Onsager's lower bound for W²⁷⁺

W²⁷⁺ (silver-like tungsten) has 47 electrons and a fixed nucleus, with H = Σᵢ(−½∇ᵢ² − 74/rᵢ) + W (continuum, nonrelativistic, atomic units), where W sums 1/rᵢⱼ over 1081 pairs. Bound its lowest energy E by replacing W with a one-electron potential.

Bounds are rounded outwards (lower ones down, upper ones up). Gaps and percentages come from the printed numbers.

The Hartree–Fock determinant [Kr] 4d¹⁰ 4f ²F° gives E ≤ −14955. Its repulsion, 4045, is a spherical Hartree energy of 4314 less X = 269 for exchange and self-interaction. Dropping W leaves hydrogenic shells with 2, 8, 18 and 19 electrons, so E ≥ −74²(2/2 + 8/8 + 18/18 + 19/32) ≥ −19680.

Smear each electron into a unit cloud ∝ exp(−|x − xᵢ|²/s²). By Newton's theorem two clouds repel by at most 1/rᵢⱼ, and the 47 clouds minus any screening charge σ have positive Coulomb energy, a square that we drop. If σ is a sum of Gaussians with charges q and radii a,

W ≥ Σᵢu(rᵢ) − D,  u(r) = Σq erf(r/√(a² + s²))/r − 1/(√(2π)s),  D = ΣΣqq′/√(π(a² + a′²)).

The electrons are now independent, so E is at least the sum of the 47 lowest levels of −½∇² − 74/r + u, less D. One Gaussian, with q = 40.3, a = 0.17 and s = 0.051, makes u = 40.3 erf(r/√0.031501)/r − 1/(0.051√(2π)) and D = 40.3²/(0.17√(2π)) ≤ 3811.29. Sturm counts bound the levels from below, per electron: 1s² −2491.09, 2s² −455.16, 2p⁶ −450.01, 3s² −130.66, 3p⁶ −124.17, 3d¹⁰ −109.29, 4s² −62.84, 4p⁶ −59.91, 4d¹⁰ −53.80, 4f −44.69, so E ≥ −11759.63 − 3811.29 ≥ −15571.

Mean radii run from 0.020 to 0.46, so let each electron take, at each r, the allowed s that makes u largest. Each row refits the parameters (the first four rows start from the later ones), and its gap is measured from −14955.

Gaussians in σ | total charge | allowed widths | E ≥ | gap | gap/X | seconds
1 | 40.3 | 0.051 | −15571 | 616 | 2.29 | 1
3 | 47.1 | 0.044 | −15414 | 459 | 1.71 | 1
4 | 47.1 | 0.028, 0.083 | −15280 | 325 | 1.21 | 1
4 | 47.16 | 0.023, 0.051, 0.12 | −15243 | 288 | 1.07 | 2
1 | 38.2 | all | −15444 | 489 | 1.82 | 0.8
2 | 45.3 | all | −15233 | 278 | 1.03 | 0.9
3 | 46.9 | all | −15211 | 256 | 0.952 | 3
4 | 46.8 | all | −15209 | 254 | 0.944 | 4

Of the first row's gap, more Gaussians alone remove 25%, free widths alone 21%, and both 59%.

With the single width 0.044, (q, a) = (5.6, 0.057), (16.3, 0.13), (25.2, 0.37) gives D ≤ 4052.37 and, per electron, the lower bounds 1s² −2453.25, 2s² −439.19, 2p⁶ −428.99, 3s² −129.85, 3p⁶ −123.12, 3d¹⁰ −108.03, 4s² −55.23, 4p⁶ −52.23, 4d¹⁰ −46.16, 4f −38.35, so E ≥ −11361.33 − 4052.37 ≥ −15414.

The last row's (q, a) = (1.7, 0.02), (5.6, 0.056), (15.8, 0.14), (23.7, 0.38) gives D ≤ 4191.94 (the unrounded sum of self-energies near 57.6, 223, 711, 590 and cross terms near 181, 214, 119, 662, 390, 1043). At a few radii, with one term for each Gaussian and the smeared electron's self-energy last, adding the terms as rounded:

r | best s | u(r) | screened charge 74 − ru
0.01 | 0.014 | 74 + 108 + 127 + 70 − 28 = 351 | 70.5
0.02 | 0.016 | 62 + 104 + 126 + 70 − 25 = 337 | 67.3
0.05 | 0.025 | 33.1 + 84.1 + 120.4 + 69.8 − 16.0 = 291.4 | 59.4
0.1 | 0.039 | 17.0 + 53.9 + 105.8 + 68.4 − 10.2 = 234.9 | 50.5
0.2 | 0.067 | 8.5 + 28.0 + 73.6 + 63.6 − 6.0 = 167.7 | 40.5
0.5 | 0.16 | 3.40 + 11.20 + 31.57 + 43.31 − 2.49 = 86.99 | 30.5
1 | 0.39 | 1.70 + 5.60 + 15.79 + 23.48 − 1.02 = 45.55 | 28.5

Its lowest levels, beside those of the bare nucleus:

subshell | electrons | −74²/2n² | level ≥ | running sum
1s | 2 | −2738 | −2402.10 | −4804.20
2s | 2 | −685 | −428.87 | −5661.94
2p | 6 | −685 | −414.03 | −8146.12
3s | 2 | −304 | −126.69 | −8399.50
3p | 6 | −304 | −119.62 | −9117.22
3d | 10 | −304 | −106.11 | −10178.32
4s | 2 | −171 | −50.60 | −10279.52
4p | 6 | −171 | −47.50 | −10564.52
4d | 10 | −171 | −41.77 | −10982.22
4f | 1 | −171 | −34.44 | −11016.66

So E ≥ −11016.66 − 4191.94 ≥ −15209, and the gap of 254 is 1.7% of the upper bound's size and 6.3% of the repulsion. Deleting each Gaussian in turn, without refitting, costs 57, 271, 860 and 634.

Evaluating each step in the determinant splits the gap (uncertified):

source | first row | last row
smearing | 265.0 | 111.7
square: clouds about their spherical mean | 194.0 | 139.6
square: that mean minus σ | 138.9 | 0.4
the rest: orbital relaxation, mesh and rounding | 18.1 | 2.3

The hole energy, u minus the potential of σ, stands in for exchange. Per electron:

orbital | ⟨r⟩ | s there | exchange | hole energy | ratio
1s | 0.020 | 0.016 | −25.9 | −39.2 | 1.5
2s | 0.086 | 0.035 | −10.6 | −18.5 | 1.7
2p | 0.073 | 0.032 | −10.6 | −20.5 | 1.9
3s | 0.22 | 0.073 | −5.17 | −9.40 | 1.8
3p | 0.21 | 0.070 | −5.02 | −9.90 | 2.0
3d | 0.18 | 0.061 | −4.85 | −10.5 | 2.2
4s | 0.46 | 0.15 | −2.61 | −4.83 | 1.9
4p | 0.46 | 0.15 | −2.45 | −4.88 | 2.0
4d | 0.46 | 0.15 | −2.11 | −4.85 | 2.3
4f | 0.43 | 0.14 | −2.01 | −4.71 | 2.3

Summed over the determinant's electrons, hole energies overshoot exchange by 27, 75, 94 and 49 in shells n = 1, 2, 3 and 4. The gap is 7.8 times the 4f orbital's binding energy, 32.7, far too coarse for ionization energies.